Intermediate Hamiltonians for a Coulomb potential with an exponential core

In the continuum in three dimensions, H = −½∇² + V(r) in atomic units, with V(r) = −1/r + 10e^(−0.5r). Bound the lowest level E with ℓ = 0 and with ℓ = 1, by splitting off a solvable Coulomb Hamiltonian H₀ and projecting the rest on N functions. Errors, in brackets, are relative to the binding energy.

Bounds are rounded outwards (lower ones down, upper ones up), and the Sturmians' κ and Z in the safe direction. Errors come from the printed numbers.

Write H = H₀ + W with W > 0. By Cauchy–Schwarz, W ≥ Σ|i⟩(B⁻¹)ᵢⱼ⟨j| for any N functions, where Bᵢⱼ = ⟨i|1/W|j⟩. Bazley takes H₀'s lowest eigenstates, so the levels are bounded below by those of an N×N matrix, but capped at the first level of H₀ that is left out. Ritz's upper bound uses ⟨i|W|j⟩ in place of B⁻¹. Integrals and eigenvalues are enclosed in interval arithmetic, and errors are measured from the middle of a validated node count's interval. The tables give that matrix's lowest eigenvalue, the cap, and the resulting bounds.

For ℓ = 0, −0.0444120 < E < −0.0444119, and the next level is between −0.02600 and −0.02599. The base potential −1.05/r leaves W = 0.05/r + 10e^(−0.5r). H₀'s levels begin −0.55125, −441/3200 and −49/800, and its first two reduced radial functions are r e^(−21r/20) and (1 − 21r/40)r e^(−21r/40). In the first, ⟨1/W⟩ ≈ 0.224204, whose inverse 4.46022 replaces ⟨W⟩ = 4676637/878800 ≈ 5.32162. For N = 2, with normalized functions, B ≈ [[0.224204, −0.120635], [−0.120635, 3.67412]] and B⁻¹ ≈ [[4.54044, 0.149079], [0.149079, 0.277069]].
N | matrix's lowest | cap | lower | Ritz | lower, next level
1 | 3.909 | −441/3200 | −0.1379 (211%) | 4.78 (10900%) | −0.138 (431%)
2 | 0.1335 | −49/800 | −0.0613 (38%) | 0.748 (1780%) | −0.0613 (136%)
3 | −0.05201 | −441/12800 | −0.0521 (17%) | −0.0139 (69%) | −0.0345 (33%)
4 | −0.04967 | −0.02205 | −0.0497 (12%) | −0.0423 (4.8%) | −0.0309 (19%)
6 | −0.04816 | −9/800 | −0.0482 (8.5%) | −0.04345 (2.2%) | −0.0297 (14%)
The cap sets the lower bound on E at N = 1 and 2.

The deeper base −2/r, tuned for N = 6, has the levels −2, −0.5 and −2/9. In its lowest state, ⟨1/W⟩ ≈ 0.1218708, whose inverse 8.20541 replaces ⟨W⟩ = 6578/729 ≈ 9.02332. For N = 2, with normalized functions, B ≈ [[0.1218708, −0.02780039], [−0.02780039, 0.4586775]] and B⁻¹ ≈ [[8.32045, 0.504301], [0.504301, 2.21075]].
N | matrix's lowest | cap | lower | Ritz | lower, next level
1 | 6.205 | −0.5 | −0.500 (1030%) | 7.03 (15900%) | −0.500 (1820%)
2 | 1.656 | −2/9 | −0.223 (402%) | 2.37 (5440%) | −0.223 (758%)
3 | 0.1394 | −1/8 | −0.1250 (181%) | 0.389 (976%) | −0.1250 (381%)
4 | −0.03556 | −0.08 | −0.0800 (80%) | −0.0126 (72%) | −0.0800 (208%)
6 | −0.0444252 | −2/49 | −0.044426 (0.032%) | −0.044372 (0.090%) | −0.0409 (57%)
The cap sets the lower bound on E at N = 1, 2, 3 and 4.

Bound Coulomb states are not complete, but the Sturmians Sₙ, which are r e^(−κr) times Laguerre polynomials orthonormal in the weight 1/r, are. With a base −Z/r, they make H₀ + ½κ² diagonal, with entries κ(n + 1) − Z for n = 0, 1, …. Projecting W on Sₙ/r then proves E ≥ −½κ² if that diagonal plus B⁻¹ is positive, and no omitted entry is negative. Any Z ≥ 1 keeps W positive, and Z is taken about as large as the omitted entries allow. The Ritz column uses its own κ, at which −½κ² is its result. For N = 1, κ = 0.525 and Z = 1.05 give the entries −0.525 and 0, and B⁻¹ ≈ 5.09175 lifts the first to 4.6. For N = 2, κ = 0.35 and Z = 1.05 give the entries −0.7, −0.35 and 0. Then B ≈ [[0.2289073, −0.1608525], [−0.1608525, 0.8918637]], and the sum [[4.30258, 0.902244], [0.902244, 0.933972]] has determinant 3.2.
N | κ | Z | lower | Sturmian Ritz | time
1 | 0.525 | 1.05 | −0.1379 (211%) | none found | 0.1 s
2 | 0.35 | 1.05 | −0.0613 (38%) | −0.0146 (67%) | 0.4 s
3 | 0.2995 | 1.19 | −0.04486 (1.0%) | −0.0343 (23%) | 0.6 s
4 | 0.29846 | 1.49 | −0.04454 (0.29%) | −0.04386 (1.2%) | 0.7 s
6 | 0.298084 | 2 | −0.044428 (0.036%) | −0.044315 (0.22%) | 1.1 s
From below, these Sturmians don't beat the best result with six bound states.

For ℓ = 1, −0.04079313 < E < −0.04079312, and the next level is between −0.02422 and −0.02421. With the base −1.05/r, H₀'s levels begin −441/3200, −49/800 and −441/12800, and its first two reduced radial functions are r²e^(−21r/40) and (1 − 7r/40)r²e^(−7r/20). In the first, ⟨1/W⟩ ≈ 2.243403, whose inverse 0.445751 replaces ⟨W⟩ ≈ 1.43968. For N = 2, with normalized functions, B ≈ [[2.243403, −5.917209], [−5.917209, 77.47475]] and B⁻¹ ≈ [[0.558201, 0.0426331], [0.0426331, 0.0161636]].
N | matrix's lowest | cap | lower | Ritz | lower, next level
1 | 0.3079 | −49/800 | −0.0613 (50%) | 1.31 (3310%) | −0.0613 (153%)
2 | −0.04896 | −441/12800 | −0.0490 (20%) | 0.0210 (151%) | −0.0345 (42%)
3 | −0.04537 | −0.02205 | −0.0454 (11%) | −0.03982 (2.4%) | −0.0298 (23%)
4 | −0.04403 | −49/3200 | −0.0441 (8.1%) | −0.04030 (1.2%) | −0.0284 (17%)
6 | −0.04308 | −441/51200 | −0.0431 (5.7%) | −0.04052 (0.67%) | −0.0272 (12%)
The cap sets the lower bound on E at N = 1.

The deeper base −2/r, tuned for N = 6, has the levels −0.5, −2/9 and −1/8. In its lowest state, ⟨1/W⟩ ≈ 0.356225, whose inverse 2.80721 replaces ⟨W⟩ = 3.7768. For N = 2, with normalized functions, B ≈ [[0.356225, −0.252917], [−0.252917, 2.25591]] and B⁻¹ ≈ [[3.04999, 0.341944], [0.341944, 0.481616]].
N | matrix's lowest | cap | lower | Ritz | lower, next level
1 | 2.307 | −2/9 | −0.223 (447%) | 3.28 (8140%) | −0.223 (821%)
2 | 0.2094 | −1/8 | −0.1250 (206%) | 0.547 (1440%) | −0.125 (416%)
3 | −0.02676 | −0.08 | −0.0800 (96%) | 0.0074 (118%) | −0.0800 (230%)
4 | −0.0407141 | −1/18 | −0.0556 (36%) | −0.04054 (0.62%) | −0.0556 (130%)
6 | −0.04079582 | −1/32 | −0.0407959 (0.0068%) | −0.0407868 (0.016%) | −0.0313 (29%)
The cap sets the lower bound on E at N = 1, 2, 3 and 4.

With Sturmians, the entries are κ(n + 2) − Z. For N = 1, κ = 0.35 and Z = 1.05 give the entries −0.35 and 0, and B⁻¹ ≈ 1.66238 lifts the first to 1.3. For N = 2, κ = 0.2876 and Z = 1.14 give the entries −0.5648, −0.2772 and 0.0104. Then B ≈ [[0.8114699, −1.014278], [−1.014278, 2.532939]], and the sum [[1.90240, 0.987955], [0.987955, 0.513210]] has determinant 0.00028.
N | κ | Z | lower | Sturmian Ritz | time
1 | 0.35 | 1.05 | −0.0613 (50%) | −0.0085 (79%) | 0.1 s
2 | 0.2876 | 1.14 | −0.04136 (1.4%) | −0.0283 (31%) | 0.3 s
3 | 0.28615 | 1.43 | −0.04095 (0.38%) | −0.03990 (2.2%) | 0.5 s
4 | 0.28576 | 1.71 | −0.040830 (0.090%) | −0.04029 (1.2%) | 0.7 s
6 | 0.285657 | 2.2 | −0.0408000 (0.017%) | −0.040760 (0.081%) | 1.2 s
From below, these Sturmians don't beat the best result with six bound states.